Supersymmetric fermions on a graph of five sites and seven bonds

Spinless fermions may not occupy both ends of a bond, and the bonds are 1–2, 1–3, 2–3, 2–4, 2–5, 3–4, 3–5. Pᵢ projects on the states with all neighbours of i empty, and H = Σᵢ λᵢ²Pᵢ + Σ λᵢλⱼ(Pᵢc†ᵢcⱼPⱼ + h.c.), the second sum over bonds. Find the lowest eigenvalue E₀, and the particle numbers N at which it occurs, for
  (a) λ = (1, 2, 2, 1, 1)
  (b) λ = (1, 3, 3, 1, 1)
  (c) λ = (1, 1, 1, 1, 1)
  (d) λ = (3, 1, 1, 3, 3)

(a) Q = Σ λᵢcᵢPᵢ has Q² = 0 and QQ† + Q†Q = H. So H ≥ 0, and Q pairs every state of positive energy with one of the other parity. Counting configurations by N gives Witten's index 1 − 5 + 3 − 1 = −2, so E₀ = 0. With kets listing the occupied sites, created in ascending order, Q|i⟩ = λᵢ|∅⟩ and
  Q|14⟩ = −|1⟩ + |4⟩; Q|15⟩ = −|1⟩ + |5⟩; Q|45⟩ = −|4⟩ + |5⟩
  Q|145⟩ = |14⟩ − |15⟩ + |45⟩
On N = 1 to 3, Q has the ranks 1, 2, 1, whatever the λ, as rescaling each ket by the product of its λᵢ shows. A sector has as many zero-energy states as configurations, minus the ranks of Q into it and out of it. At N = 1 the number of zero-energy states is 5 − 1 − 2 = 2, such as −|2⟩ + |3⟩. On that state Q gives the coefficients −2 + 2 on |∅⟩, and Q† finds no free site. All these sums vanish. So E₀ = 0, and it occurs only at N = 1.

(b) Now
  Q|14⟩ = −|1⟩ + |4⟩; Q|15⟩ = −|1⟩ + |5⟩; Q|45⟩ = −|4⟩ + |5⟩
  Q|145⟩ = |14⟩ − |15⟩ + |45⟩
On N = 1 to 3, Q has the ranks 1, 2, 1. At N = 1 the number of zero-energy states is 5 − 1 − 2 = 2, such as −|2⟩ + |3⟩. On that state Q gives the coefficients −3 + 3 on |∅⟩, and Q† finds no free site. All these sums vanish. So E₀ = 0, and it occurs only at N = 1.

(c) Now
  Q|14⟩ = −|1⟩ + |4⟩; Q|15⟩ = −|1⟩ + |5⟩; Q|45⟩ = −|4⟩ + |5⟩
  Q|145⟩ = |14⟩ − |15⟩ + |45⟩
On N = 1 to 3, Q has the ranks 1, 2, 1. At N = 1 the number of zero-energy states is 5 − 1 − 2 = 2, such as −|2⟩ + |3⟩. On that state Q gives the coefficients −1 + 1 on |∅⟩, and Q† finds no free site. All these sums vanish. So E₀ = 0, and it occurs only at N = 1.

(d) Now
  Q|14⟩ = −3|1⟩ + 3|4⟩; Q|15⟩ = −3|1⟩ + 3|5⟩; Q|45⟩ = −3|4⟩ + 3|5⟩
  Q|145⟩ = 3|14⟩ − 3|15⟩ + 3|45⟩
On N = 1 to 3, Q has the ranks 1, 2, 1. At N = 1 the number of zero-energy states is 5 − 1 − 2 = 2, such as −|2⟩ + |3⟩. On that state Q gives the coefficients −1 + 1 on |∅⟩, and Q† finds no free site. All these sums vanish. So E₀ = 0, and it occurs only at N = 1.